Local energies of the spin-(½, 1, ½) Heisenberg trimerized chain with a field along x

Each cell n ∈ ℤ has spins aₙ, bₙ and cₙ of lengths ½, 1 and ½ (ħ = 1), and

H = Σₙ [aₙ·bₙ + bₙ·cₙ + 0.75 cₙ·aₙ₊₁ − 1.5 (aˣₙ + bˣₙ + cˣₙ)].

Bound the ground-state energy per cell, e, by Barta's inequality with Jastrow functions.

Bounds are rounded outwards (lower ones down, upper ones up). Gaps come from the printed bounds.

No pattern of turns by π about z, repeating every one or two cells, makes all off-diagonal elements negative. So replace each by minus its size, which gives an energy e′ ≤ e. The gaps below include e − e′. The ground state is then nonnegative, so for any ψ > 0, e′ is an average of the local energy Hψ/ψ per cell over configurations, and at least its minimum. For spins of length s and z component m, put ψ = φ Π √binomial(2s, s + m). A step from m to m ± 1 then contributes s ∓ m in place of a square root. A pattern lists the sites in the order a₁, b₁, c₁, a₂, … and repeats. In patterns, +, 0 and − are m = 1, 0 and −1.

For φ = 1 the local energy is −1.8125 on ↑+↑, −4.5625 on ↑+↓, −3.8125 on ↑0↑, −5.8125 on ↑−↑ and −6.5625 on ↑−↑↓+↓, and a search of all patterns finds nothing lower than −6.5625.

For φ = Πₙ u^((bᶻₙ)²), lowering aᶻₙ and raising bᶻₙ multiplies φ by u^(2bᶻₙ + 1); lowering bᶻₙ and raising cᶻₙ, by u^(−2bᶻₙ + 1); lowering cᶻₙ and raising aᶻₙ₊₁, by 1; lowering aᶻₙ, by 1; lowering bᶻₙ, by u^(−2bᶻₙ + 1); lowering cᶻₙ, by 1 (with the values before the move).

pattern | local energy | at u = 7/5
↑+↑ | −0.3125 − 1.5u⁻¹ | −1.3839
↑+↓ | −2.0625 − 2.5u⁻¹ | −3.8482
↑0↑ | −1.3125 − 2.5u | −4.8125
↑0↓ | −2.0625 − 2.5u | −5.5625
↑−↑↓+↓ | −3.0625 − 3.5u⁻¹ | −5.5625

Each piece of the local energy depends on at most two consecutive spins, so a configuration is a path through overlapping words, and the lowest is a cycle. The table shows a few, including the lowest from a search of them all, the pattern ↑0↓, so e ≥ −5.5625.

For φ = Πₙ u^(2 (aᶻₙbᶻₙ + bᶻₙcᶻₙ)) v^(2 cᶻₙaᶻₙ₊₁), lowering aᶻₙ and raising bᶻₙ multiplies φ by u^(−2bᶻₙ + 2cᶻₙ − 1) v^(−2cᶻₙ₋₁); lowering bᶻₙ and raising cᶻₙ, by u^(−2aᶻₙ + 2bᶻₙ − 1) v^(2aᶻₙ₊₁); lowering cᶻₙ and raising aᶻₙ₊₁, by u^(−2bᶻₙ + 2bᶻₙ₊₁); lowering aᶻₙ, by u^(−2bᶻₙ) v^(−2cᶻₙ₋₁); lowering bᶻₙ, by u^(−2aᶻₙ − 2cᶻₙ); lowering cᶻₙ, by u^(−2bᶻₙ) v^(−2aᶻₙ₊₁).

pattern | local energy | at u = 5/6, v = 7/8
↑+↑ | 1.1875 − 1.5(u⁻²v⁻¹ + u⁻²) | −3.4411
↑+↓ | −2.0625 − 0.75(u⁻²v + u²v) − v | −4.3382
↑0↑ | 0.1875 − 0.75(u⁻² + u²) − 2.5v⁻¹ | −4.2705
↑0↓ | −2.0625 − u⁻²v − 1.5v | −4.6350
↑−↑ | −0.8125 − 3.5u²v⁻¹ − 1.5u² | −4.6319
↑0↓↓0↑ | −1.3125 − u⁻²v⁻¹ − 1.5v⁻¹ | −4.6725

With words of four spins, the search finds no cycle below the pattern ↑0↓↓0↑, so e ≥ −4.6725.

A matrix-product state of bond dimension 32 gives e ≤ −2.519. Each row below optimizes one factor for every product of z components of its type and of even degree. Distances count places in the order above. The factors printed above were simplified, so a row of the same type can do better. A gap is the distance to −2.519 as a fraction of |e| ≈ 2.519.

products | factors | e ≥ | gap | some lowest patterns | time
one site | 1 | −5.5625 | 121% | ↓0↑, ↑−↑↓+↓ | 0.01 s
pairs, distance ≤ 1 | 4 | −4.620 | 83% | ↑−↑, ↓+↓, ↓0↑ | 0.01 s
pairs, distance ≤ 2 | 7 | −4.534 | 80% | ↓0↑, ↑+↑↓−↓, ↑0↓↓0↑ | 0.03 s
pairs, distance ≤ 3 | 10 | −4.494 | 78% | ↑0↓, ↓0↑, ↑+↑↓−↓ | 0.05 s
pairs, distance ≤ 4 | 13 | −4.492 | 78% | ↑0↓, ↓+↓, ↓0↑ | 0.2 s
pairs, distance ≤ 5 | 16 | −4.491 | 78% | ↑+↑, ↑0↓, ↓0↑ | 1 s
degree ≤ 4, distance ≤ 2 | 10 | −4.486 | 78% | ↑0↓, ↓0↑, ↑+↑↓−↓ | 0.05 s
degree ≤ 4, distance ≤ 3 | 23 | −4.448 | 77% | ↑+↑, ↑+↑↓−↓, ↑+↓↓−↑ | 0.3 s

So local energies and that state give −4.448 ≤ e ≤ −2.519. The lower bound comes from the optimized factors of the row “degree ≤ 4, distance ≤ 3”, by a separate certificate that is not printed. For comparison, locally translation-invariant density matrices on six spins give e ≥ −2.563 (0.2 s), a gap of 0.044, which is 44 times narrower than the 1.929 of local energies. Altogether, with those density matrices, −2.563 ≤ e ≤ −2.519.